Certifying the spin gap of an acyclic C₁₁H₁₃ non-Kekulé triradical in the Hubbard model

The molecule is C₁₁H₁₃, with the SMILES [CH2]C([CH2])=CC([CH2])=CC(=C)C=C. Its 11 carbons, numbered in that order, have one π orbital each, and the 10 bonds are 1–2–3, 4–5–6, 7–8–9, 10–11, 2–4, 5–7 and 8–10. The Hamiltonian is H = −t Σ hᵢⱼ + U Σ nᵢ↑nᵢ↓, where hᵢⱼ = Σσ (c†ᵢσ cⱼσ + h.c.) hops along a bond. Here t = 1 and U = 4, so energies are in units of t.

For 11 π electrons in this finite lattice model, E(S) is the lowest energy with total spin S. Which spin lies lowest, and by how much?

Bounds are rounded outwards (lower ones down, upper ones up). Gaps and ratios come from the rounded numbers.

The Hückel levels are ±2.120, ±1.794, ±1.334, ±0.710 and 0 (three times), so 11 free electrons leave an open shell, with three in the three orbitals at 0. That level is spanned by |1⟩ − |3⟩, |1⟩ − |4⟩ + |6⟩ and |1⟩ − |4⟩ + |7⟩ − |9⟩. Atoms 1, 3, 4, 6, 7, 9 and 10 form one sublattice, against four in the other, so Lieb's theorem gives S = 3/2, but not the size of the gap. The table has the first four of the six possible spins.

S | multiplets | free electrons | E(S) ≤ (Lanczos vector)
1/2 | 104,544 | −11.92 | −5.424
3/2 | 81,675 | −11.92 | −5.528
5/2 | 24,200 | −10.50 | −4.924
7/2 | 2,904 | −7.83 | −3.581

The trial states suggest Δ = E(1/2) − E(3/2) ≈ 0.104, but a positive lower bound on Δ needs a lower bound on E(1/2) above −5.528. We minimize ⟨H⟩ over moments for which ⟨A†B⟩ is a positive semidefinite matrix, and verify the dual solution in interval arithmetic. The sector enters as ⟨A†Z⟩ = 0 for Z = Σnᵢ − 11 and the total Sᶻ − S and S⁺, which annihilate a multiplet's top state. Moments are averaged over particle–hole conjugation and the symmetry (1↔3). Rung 0 draws A and B from 1, cᵢσ, nᵢ, nᵢ↑nᵢ↓, cᵢ↑cᵢ↓ and the spins Sᵢ, and each later rung adds a family, all together with adjoints, spin-rotated images and i ↔ j.

rung | added | moments | seconds | E(1/2) ≥ | E(3/2) ≥ | Δ ≥ | Δ ≤
0 | – | 387 and 387 | 0.6 | −11.919 | −11.919 | −6.391 | 6.495
1 | nᵢ↓cᵢ↑ on the 11 atoms | 524 and 524 | 1.0 | −6.522 | −6.155 | −0.994 | 0.731
2 | Sᶻᵢcⱼ↑ + S⁻ᵢcⱼ↓ on the 10 bonds | 974 and 974 | 3.1 | −5.857 | −5.737 | −0.329 | 0.313
3 | Sᶻᵢcₖ↑ + S⁻ᵢcₖ↓ on the 12 pairs i, k two bonds apart | 1845 and 1845 | 15 | −5.658 | −5.642 | −0.130 | 0.218
4 | c†ⱼ↓cᵢ↑cᵢ↓ on the 10 bonds | 2767 and 2767 | 35 | −5.651 | −5.637 | −0.123 | 0.213
5 | nᵢcⱼ↑ on the 10 bonds | 3875 and 3875 | 75 | −5.614 | −5.605 | −0.086 | 0.181
6 | c†ᵢσ cⱼσ′ and cᵢσ cⱼσ′ on the 10 bonds | 4344 and 4344 | 94 | −5.611 | −5.604 | −0.083 | 0.180

No rung proves Δ > 0: the last leaves 0.187 between the bounds on E(1/2), which is 1.8 times the expected gap. The differences of each rung's two lower bounds, −0.367, −0.120, −0.016, −0.014, −0.009 and −0.007 from rung 1 on, are only estimates, and rungs 1, 2, 3, 4, 5 and 6 have the sign opposite to the trial states'.

Fixing Sᶻ = 1/2 alone could never prove this order, since the quartet has such a component too. At rung 3 the bound with no condition on the spin is −5.697, against −5.658 for S = 1/2.

Some uncertified moments at rung 6, beside the symmetry-averaged trial states', are:

moment | S = 1/2, optimum | S = 1/2, trial | S = 3/2, optimum | S = 3/2, trial
⟨Sᶻ₁⟩ | 0.150 | 0.101 | 0.367 | 0.373
⟨Sᶻ₂⟩ | −0.068 | −0.082 | −0.148 | −0.164
⟨Sᶻ₄⟩ | 0.154 | 0.311 | 0.291 | 0.318
⟨Sᶻ₅⟩ | −0.058 | −0.086 | −0.134 | −0.158
⟨Sᶻ₆⟩ | 0.151 | 0.166 | 0.342 | 0.348
⟨Sᶻ₇⟩ | 0.047 | 0.022 | 0.250 | 0.283
⟨Sᶻ₈⟩ | −0.017 | −0.012 | −0.091 | −0.113
⟨Sᶻ₉⟩ | −0.0004 | −0.016 | 0.255 | 0.254
⟨h₁₂⟩ | 0.916 | 0.940 | 0.929 | 0.941
⟨h₂₄⟩ | 0.867 | 0.752 | 0.836 | 0.808
⟨h₄₅⟩ | 0.871 | 0.783 | 0.866 | 0.843
⟨h₅₆⟩ | 0.964 | 1.063 | 0.960 | 0.991
⟨h₅₇⟩ | 0.849 | 0.746 | 0.858 | 0.828
⟨h₇₈⟩ | 0.932 | 0.920 | 0.895 | 0.856
⟨h₈₉⟩ | 1.034 | 1.024 | 1.052 | 1.093
⟨h₈,₁₀⟩ | 0.679 | 0.645 | 0.674 | 0.641
electrons per orbital at −1.334 | 1.752 | 1.720 | 1.744 | 1.738
electrons per orbital at −0.710 | 1.635 | 1.620 | 1.617 | 1.627
electrons per orbital at 0.000 | 1.000 | 1.000 | 1.000 | 1.000
electrons per orbital at 0.710 | 0.365 | 0.380 | 0.383 | 0.373
electrons per orbital at 1.334 | 0.248 | 0.279 | 0.256 | 0.262

For other values of U the first rungs give these lower bounds on Δ.

U | E(3/2) ≤ | E(1/2) ≤ | difference | rung 1 | rung 2 | rung 3
1 | −9.756 | −9.684 | 0.072 | −0.342 | −0.100 | −0.035
2 | −7.992 | −7.891 | 0.101 | −0.641 | −0.201 | −0.081
8 | −3.182 | −3.112 | 0.070 | −1.009 | −0.307 | −0.092
16 | −1.660 | −1.622 | 0.038 | −0.685 | −0.180 | −0.033